Choosing N-representability conditions beyond P, Q and G: 6 electrons in 6 orbitals of methylenecyclobutane

Methylenecyclobutane (C₅H₈, SMILES C=C1CCC1, with its heavy atoms numbered from the left). Bond lengths in Å: C1–C2 1.32; C2–C3 1.51; C1–H7 1.08. We keep 6 electrons in 6 delocalized RHF/6-31G orbitals, named by their main parts, and freeze the other 32. Filled in the mean field: 1 = σ(C2–C3) − σ(C1–H7), 2 = σ(C2–C3) + σ(C1–H7), 3 = π(C1–C2). Empty: 4 = π*(C1–C2), 5 = σ*(C2–C3) − σ*(C1–H7), 6 = σ*(C2–C3) + σ*(C1–H7).

H = Σ h_pq E_pq + ½ Σ (pq|rs)(E_pq E_rs − δ_qr E_ps), where E_pq = a_p†a_q + b_p†b_q, and a and b annihilate up and down electrons. Our bounds are for this finite model, defined by these rounded integrals, with h_pq = h_qp, (pq|rs) = (qp|rs) = (rs|pq) and all others zero. Repulsion integrals under 12 were replaced by their mean field. All energies are in millihartree.
h11 = −2591, h22 = −2478, h33 = −2260, h44 = −2025, h55 = −1654, h66 = −1588, h12 = 24, h15 = −223, h16 = −47, h25 = 46, h26 = −224, h34 = 21, h56 = 2
(11|11) = 522, (11|22) = 388, (11|33) = 372, (11|44) = 408, (11|55) = 442, (11|66) = 421, (22|22) = 518, (22|33) = 365, (22|44) = 383, (22|55) = 412, (22|66) = 454, (33|33) = 453, (33|44) = 466, (33|55) = 357, (33|66) = 381, (44|44) = 508, (44|55) = 386, (44|66) = 411, (55|55) = 432, (55|66) = 429, (66|66) = 454
(12|12) = 171, (13|13) = 18, (14|14) = 26, (15|15) = 88, (16|16) = 68, (23|23) = 18, (24|24) = 20, (25|25) = 75, (26|26) = 91, (34|34) = 138, (35|35) = 12, (36|36) = 13, (45|45) = 19, (46|46) = 20, (56|56) = 200
(11|12) = 105, (11|15) = 21, (11|16) = 17, (11|25) = −21, (11|26) = 32, (11|34) = −61, (11|56) = 107, (22|12) = −104, (22|15) = 14, (22|25) = 24, (22|26) = 20, (22|34) = 56, (22|56) = −108, (33|12) = −13, (33|15) = 76, (33|16) = 15, (33|25) = −14, (33|26) = 76, (44|15) = 89, (44|16) = 25, (44|25) = −13, (44|26) = 88, (44|34) = −19, (44|56) = 13, (55|12) = 25, (55|34) = −20, (55|56) = 27, (66|12) = −30, (66|15) = 30, (66|26) = 33, (66|34) = 14, (66|56) = −34
(12|25) = −34, (12|34) = −94, (12|56) = 174, (13|24) = −15, (13|35) = 13, (13|46) = −16, (14|23) = −18, (14|36) = −16, (14|45) = 21, (15|16) = 39, (15|26) = 70, (15|34) = −13, (16|25) = 59, (16|34) = −47, (23|24) = 12, (23|36) = 12, (23|45) = −14, (24|35) = −12, (24|46) = 17, (25|26) = −40, (25|34) = −22, (25|56) = −43, (26|34) = 15, (34|56) = −107, (35|46) = −15, (36|45) = −15

How cheaply can we bound the energy E of the lowest singlet to within 0.7? The variational 2-RDM (two-electron reduced density matrix) lower bound, or bootstrap, is a semidefinite program. Its unknowns are the one- and two-body moments (expectation values), and it minimizes ⟨H⟩ under conditions that the true state meets. The moments that it finds, the minimizer, need not be those of any state. They can be taken real, and averaged over spin rotations and the changes of orbitals' signs that leave H unchanged. We start with the sum rules ⟨N⟩ = 6, ⟨E_pq N⟩ = 6⟨E_pq⟩ and ⟨S²⟩ = 0, and with ⟨O†O⟩ ≥ 0 for every O that removes two electrons (the P condition), adds two (Q) or moves one (G). At each step we try further conditions, going on to larger ones, up to a limit, if none gains much. We shortlist them by their results, and from that list keep the cheapest that meets the target, or else the cheapest that gains at least two thirds as much as the best.

For orbital 1, say, n1 = E11, m1 = 2 − n1, S1 is its spin, and z1, s1 and d1 project on zero, single and double occupation. A configuration lists the number of electrons in each orbital. The upper bound comes from a truncated configuration-interaction (CI) trial state, here multireference CISD (up to two electrons moved from 222000 or 220200), at −9136.73. Its main configurations, with their weights rounded down, are 222000 95.1%, 220200 3.0%, 112011 0.48%, 022020 0.21%, 202002 0.20%, 121101 0.20%. We build several such states with the help of full CI, which is affordable here, and pick one with a small error. Full CI also guides the search, by showing how much is left to gain. Numbers are computed in floating point unless they are called proved. Proved bounds are rounded outwards. Unproved energies and gains can be off by 1 in their last digit, as we round them so that they add up. Working uses the printed numbers, an expectation value given without working uses the unrounded moments, and a 0 may be a small number rounded.

Step 1. P, Q and G give −9142.25, which leaves a gap of 5.52. We show a few of the moments, rounded, in units of 10⁻⁵. We mostly pick ones that differ a lot from the trial state's, or that a test below depends on.
moment | meaning | trial state | minimizer
d4 | π*(C1–C2) doubly occupied | 3165 | 3423
z2 | orbital 2 empty | 530 | 861
m1m2 | holes in orbital 1 times holes in orbital 2 | 500 | 1928
n4n6 | electrons in π*(C1–C2) times electrons in orbital 6 | 326 | 1615
S2·S5 | spin correlation of orbital 2 and orbital 5 | 45 | 135
S3·S4 | spin correlation of π(C1–C2) and π*(C1–C2) | −110 | −209
E61E43 | electrons from orbital 1 to orbital 6 and from π(C1–C2) to π*(C1–C2) | 7031 | 11858
Against the trial state, the minimizer changes the terms of H that move no electrons by +4.4. Among the others, it saves most on moving two electrons from orbital 1 and π(C1–C2) to π*(C1–C2) and orbital 6 (−5.0), then a pair from orbital 2 to orbital 6 (−2.3), then a pair from orbital 1 to orbital 5 (−1.8).
With K = n4 + n5 + n6 electrons excited, ⟨K(K − 1)⟩/⟨K⟩ would be 1 for double excitations alone. It is 1.04 in the trial state and 1.71 in the minimizer, whose excitations come in larger bunches.

To find the numbered tests, we scan thousands of simple inequalities at the minimizer, and pick a few that it breaks, favouring short ones with a large estimated gain. For contrast, we sometimes add one that it meets.

(1) Let T = S2 + S4 + S6, the spin of orbitals 2, 4 and 6, and X = s6 − s2 − s4. If just 6 is singly occupied, X = 1 and a spin is left over, so T² ≥ ¾. Otherwise X ≤ 0. So T² ≥ ¾X.
⟨T² − ¾X⟩ = ⟨(3/2) s2 + (3/2) s4 + 2 S2·S4 + 2 S2·S6 + 2 S4·S6⟩ = (3/2)(207) + (3/2)(227) + 2(−39) + 2(−71) + 2(−184) = 63, so it holds. The trial state gives 1085.

(2) The spin of π*(C1–C2) can't pair fully with π(C1–C2) and orbital 6 at once. They have spin j ≤ 1, and its product with a spin ½ is at least −(j + 1)/2. So S4·(S3 + S6) ≥ −s4.
⟨s4 + S3·S4 + S4·S6⟩ = 227 + (−209) + (−184) = −166, which is impossible. The trial state gives 116. Mixing in 166/282 ≈ 59% of the trial state would repair it, so alone it can close at most that much of the gap.

(3) The spin of orbital 5 can couple to orbital 2 only while that holds one electron, and S2·S5 is −¾ in a singlet and ¼ in a triplet. So S2·S5 ≤ ¼ s2.
⟨¼ s2 − S2·S5⟩ = ¼(207) − 135 ≈ −83, which is impossible. The trial state gives 112. So alone it can close at most 83/195 ≈ 43% of the gap.

Erdahl's T1 condition is ⟨O†O + OO†⟩ ≥ 0 for any sum O of products of three annihilators. The three-body terms cancel. T2 is like T1, but for products of a creator followed by two annihilators. T2′ extends T2 by letting each of its two squares add its own single annihilators, on any of the same orbitals, to O. Braces limit O to some orbitals. Three sets in braces give the orbitals for each of O's three factors. Doublet or quartet limits O to that spin. We can ask that a few orbitals have a positive reduced density matrix, with only the electron numbers and spins that the other orbitals can complete. Its higher moments are new unknowns, shared with any other condition on those orbitals. A triangle inequality says that the probabilities of an occupation pattern on three spin orbitals and of its opposite have a nonnegative sum.
A condition's cost is its number of Lagrange multipliers: one for an equation or inequality, and r(r + 1)/2 for each spin block with r rows, which makes 2034 for P, Q and G. Its least eigenvalue is that of its matrix at the current minimizer, in the moments' units, with a row for each distinct product of operators. Its gain is the rise in the bound when we add it and solve again. A density matrix has a row for each allowed state. Higher moments are chosen to make the least eigenvalue as large as possible, even where kept conditions share them.
To search for good orbitals for a type of condition, we estimate the gains of many choices, solve with up to three of the most promising, and list the best. Other candidates may just take the orbitals of a numbered test. In all we solve with 18 conditions, and list 11.
condition | cost | least eigenvalue | gain
(2) alone | 1 | – | 0.05
(3) alone | 1 | – | 0.09
(3) for every choice of orbitals | 30 | – | 0.19
T2 on {2,5} | 39 | −97 | 0.06
quartet T2 on {1,2,6} | 45 | −125 | 0.26
(2) for every choice of orbitals | 60 | – | 0.06
(1) for every choice of orbitals | 60 | – | 0.00
T2′ on {2,5} | 81 | −161 | 0.09
density matrices of {1,2,5}, {1,2,6} and {1,3,4} | 315 | −18 | 0.99
T1 on {4,5}{1,2,3}{4,5,6} | 345 | −431 | 2.37
all triangle inequalities | 440 | −70 | 0.07
We keep T1 on {4,5}{1,2,3}{4,5,6}, and the gap falls to 3.15.

Step 2. The unit is now 10⁻⁴.
moment | meaning | trial state | minimizer
z3 | π(C1–C2) empty | 314 | 335
m1m2 | holes in orbital 1 times holes in orbital 2 | 50 | 235
m2n6 | holes in orbital 2 times electrons in orbital 6 | 159 | 287
n5n6 | electrons in orbital 5 times electrons in orbital 6 | 68 | 224
E61E43 | electrons from orbital 1 to orbital 6 and from π(C1–C2) to π*(C1–C2) | 703 | 980
⟨K(K − 1)⟩/⟨K⟩ is 1.76, against 1.04 in the trial state.

(4) This tests the amplitude for moving two electrons from orbital 2 and π*(C1–C2) to π(C1–C2) and orbital 5 with the T2 operators u = E32a6, v = E45a6 and w = E23a6, writing (u,v) for ⟨u†v + vu†⟩.
(u,u) = ⟨m2 − ½ m2m3 − ½ m2n6 + ½ m3n6 − 2 S2·S3⟩ = 192 − ½(107) − ½(287) + ½(83) − 2(7) = 22.5
(v,v) = ⟨n4 − ½ n4n5 − ½ n4n6 + ½ n5n6 − 2 S4·S5⟩ = 705 − ½(140) − ½(110) + ½(224) − 2(−11) = 714
(w,w) = ⟨m3 − ½ m2m3 + ½ m2n6 − ½ m3n6 − 2 S2·S3⟩ = 688 − ½(107) + ½(287) − ½(83) − 2(7) = 722.5
(u,v) = ⟨E32E54⟩ = 182
(u,w) = ⟨E32²⟩ = 125
(v,w) = ⟨E23E54⟩ = 1
For O = 8u − 2v − w, (O,O) = 64(22.5) + 4(714) + 722.5 − 32(182) − 16(125) + 4(1) = −2801.5, which is impossible. The trial state gives 4419. So alone it can close at most 2801.5/7220.5 ≈ 39% of the gap.

(5) W = 2 S1·S3 + S3·S4 vanishes unless π(C1–C2) has an unpaired electron. If only orbital 1 has one too, W ≥ −3/2, and if only 4 has, W ≥ −¾. If both have, W is ¾ in the quartet and −¾ ± ½√3 in the doublets. So, rounding down, W ≥ −(13/8) s3.
⟨(13/8) s3 + 2 S1·S3 + S3·S4⟩ = (13/8)(18) + 2(−18) + (−10) = −16.75, which is impossible. The trial state gives 20.9. So alone it can close at most 16.75/37.65 ≈ 44% of the gap.

We solve with 17 conditions, and list 10.
condition | cost | least eigenvalue | gain
(5) alone | 1 | – | 0.02
(4) alone | 1 | – | 0.11
(4) with any coefficients | 6 | −43 | 0.11
T2 on {1,3} | 39 | −3.0 | 0.01
quartet T2 on {3,4,6} | 45 | −14 | 0.09
T1 on {3}{1,2,4}{1,2,4} | 51 | −14 | 0.53
T2′ on {1,3} | 81 | −3.0 | 0.01
(5) for every choice of orbitals | 120 | – | 0.02
density matrices of {1,2,5}, {1,2,6} and {1,3,4} | 315 | −1.6 | 0.48
density matrices of {1,2,5}, {1,5,6} and {3,4,6} | 315 | −2.0 | 0.58
We keep T1 on {3}{1,2,4}{1,2,4}, and the gap falls to 2.62.

Step 3.
moment | meaning | trial state | minimizer
n5 | electrons in orbital 5 | 166 | 189
m1m2 | holes in orbital 1 times holes in orbital 2 | 50 | 235
n5n6 | electrons in orbital 5 times electrons in orbital 6 | 68 | 223
E62² | a pair from orbital 2 to orbital 6 | −918 | −1040
E61E43 | electrons from orbital 1 to orbital 6 and from π(C1–C2) to π*(C1–C2) | 703 | 1004
⟨K(K − 1)⟩/⟨K⟩ is 1.74, against 1.04 in the trial state.

(6) An orbital that is empty or doubly occupied acts as a spin ½ (Anderson's pseudospin), which adding a pair flips. W = ¼[(n5 − 1)(n6 − 1) + (E56² + E65²)] is a product of the pseudospins of orbitals 5 and 6. It is ¼ or −¾ if neither is singly occupied, and otherwise 0. So W ≤ ¼(1 − s6).
⟨¼(1 − s6) − W⟩ = ⟨¼ n5 + ½ d6 − ¼ n5n6 − ½ E65²⟩ = ¼(189) + ½(50) − ¼(223) − ½(44) = −5.5, which is impossible. The trial state gives 4.3. So alone it can close at most 5.5/9.8 ≈ 56% of the gap.

We solve with 22 conditions, and list 8.
condition | cost | least eigenvalue | gain
(6) alone | 1 | – | 0.03
T2 on {5,6} | 39 | −6.5 | 0.02
quartet T2 on {1,5,6} | 45 | −10 | 0.10
T2′ on {5,6} | 81 | −10 | 0.03
T1 on {1,2}{1,5,6}{1,5,6} | 130 | −16 | 0.26
T2′ on {1,5,6} | 606 | −18 | 0.14
quartet T2 on {1,4,5,6}†{1,4,5,6}{3,4,5,6} | 820 | −19 | 0.43
T1 on {1,2,4,5,6} | 875 | −30 | 0.67
We keep T1 on {1,2,4,5,6}, and the gap falls to 1.95.

Step 4.
moment | meaning | trial state | minimizer
m1m2 | holes in orbital 1 times holes in orbital 2 | 50 | 180
m2n6 | holes in orbital 2 times electrons in orbital 6 | 159 | 238
n4n5 | electrons in π*(C1–C2) times electrons in orbital 5 | 23 | 119
E31E64 | electrons from orbital 1 to π(C1–C2) and from π*(C1–C2) to orbital 6 | 199 | 247
E61E43 | electrons from orbital 1 to orbital 6 and from π(C1–C2) to π*(C1–C2) | 703 | 898
Against the trial state, the minimizer changes the terms of H that move no electrons by +0.88. Among the others, it saves most on moving two electrons from orbital 1 and π(C1–C2) to π*(C1–C2) and orbital 6 (−2.14), then a pair from orbital 2 to orbital 6 (−0.75), then a pair from orbital 1 to orbital 5 (−0.69).
⟨K(K − 1)⟩/⟨K⟩ is 1.58, against 1.04 in the trial state.

(7) This tests the amplitude for moving two electrons from orbital 1 and π*(C1–C2) to π(C1–C2) and orbital 6 with the T2 operators u = E46a2, v = E13a2, w = E31a2 and x = E64a2.
(u,u) = ⟨n6 + ½ m2n4 − ½ m2n6 − ½ n4n6 − 2 S4·S6⟩ = 79
(v,v) = ⟨m1 − ½ m1m2 − ½ m1m3 + ½ m2m3 − 2 S1·S3⟩ = 100
(w,w) = ⟨m3 + ½ m1m2 − ½ m1m3 − ½ m2m3 − 2 S1·S3⟩ = 720
(x,x) = ⟨n4 − ½ m2n4 + ½ m2n6 − ½ n4n6 − 2 S4·S6⟩ = 746
(u,v) = ⟨E13E64⟩ = 17
(u,w) = ⟨E31E64⟩ = 247
(u,x) = ⟨E64²⟩ = 63
(v,w) = ⟨E31²⟩ = 72
(v,x) = ⟨E31E64⟩ = 247
(w,x) = ⟨E13E64⟩ = 17
For O = 8u + 5v − 3w − 2x, (O,O) = 64(79) + 25(100) + 9(720) + 4(746) + 80(17) − 48(247) − 32(63) − 30(72) − 20(247) + 12(17) = −2388, which is impossible. The trial state gives 4426. So alone it can close at most 2388/6814 ≈ 35% of the gap.

We solve with 24 conditions, and list 11.
condition | cost | least eigenvalue | gain
(7) alone | 1 | – | 0.04
density matrices of {1,3,4} and {3,4,6} | 210 | −0.66 | 0.02
T1 on {3}{4,5,6}{1,2,3,4} | 246 | −15 | 0.07
quartet T2 on {1,3,4,6} | 300 | −14 | 0.09
T2 on {1,3,4} | 423 | −4.5 | 0.01
T2′ on {1,3,4} | 606 | −4.5 | 0.01
T2 on {1,3,4,6}†{2}{1,3,4,6} | 664 | −13 | 0.06
density matrix of {1,2,5,6} | 860 | −1.6 | 0.50
T1 on {1,2,3,4,5} | 875 | −23 | 0.17
T2′ on {1,3,4}†{3,4}{1,2,4,5} | 1771 | −39 | 0.10
all of T1 | 2695 | −28 | 1.12
We keep all of T1, and the gap falls to 0.83.

Step 5.
moment | meaning | trial state | minimizer
m1m2 | holes in orbital 1 times holes in orbital 2 | 50 | 143
n5n6 | electrons in orbital 5 times electrons in orbital 6 | 68 | 153
S5·S6 | spin correlation of orbital 5 and orbital 6 | −50 | −33
E62² | a pair from orbital 2 to orbital 6 | −918 | −985
E61E43 | electrons from orbital 1 to orbital 6 and from π(C1–C2) to π*(C1–C2) | 703 | 791
⟨K(K − 1)⟩/⟨K⟩ is 1.30, against 1.04 in the trial state.

We solve with 5 conditions, and list 3.
condition | cost | least eigenvalue | gain
quartet T2 on {1,2,3,4} | 300 | 0.78 | 0.00
density matrix of {1,2,5,6} | 860 | −1.1 | 0.14
density matrices of {1,2,3,4} and {1,2,5,6} | 1720 | −1.1 | 0.15
We keep the density matrix of {1,2,5,6}, and the gap falls to 0.69.

These five additions cost 4826, and meet the target. Leaving out each addition in turn would lose 0.00, 0.00, 0.00, 0.76 and 0.14. So T1 on {1,2,4,5,6}, the costliest that the target can spare, could now be dropped, which would save 875 and leave a gap of 0.69. For comparison, P, Q and G would leave 0.83 with all of T1 at a cost of 2695, or 0.34 with all of T2′ at a cost of 30201.

For the conditions that we kept, the Lagrange multipliers write H as a constant plus terms with nonnegative expectation values (a sum-of-squares certificate, too long to print). Rounding them and the trial state, checking in exact arithmetic and rounding the result outwards proves −9137.43 ≤ E ≤ −9136.73.
Evaluating the certificate in the trial state shows where the remaining gap is, rounded so as to add up: 0.04 in P, 0.03 in Q, 0.42 in G, 0.11 in all of T1 and 0.09 in the density matrix of {1,2,5,6}. The other conditions have under 0.01 each. Full CI gives −9137.02, so 0.29 of the gap is the trial state's own error.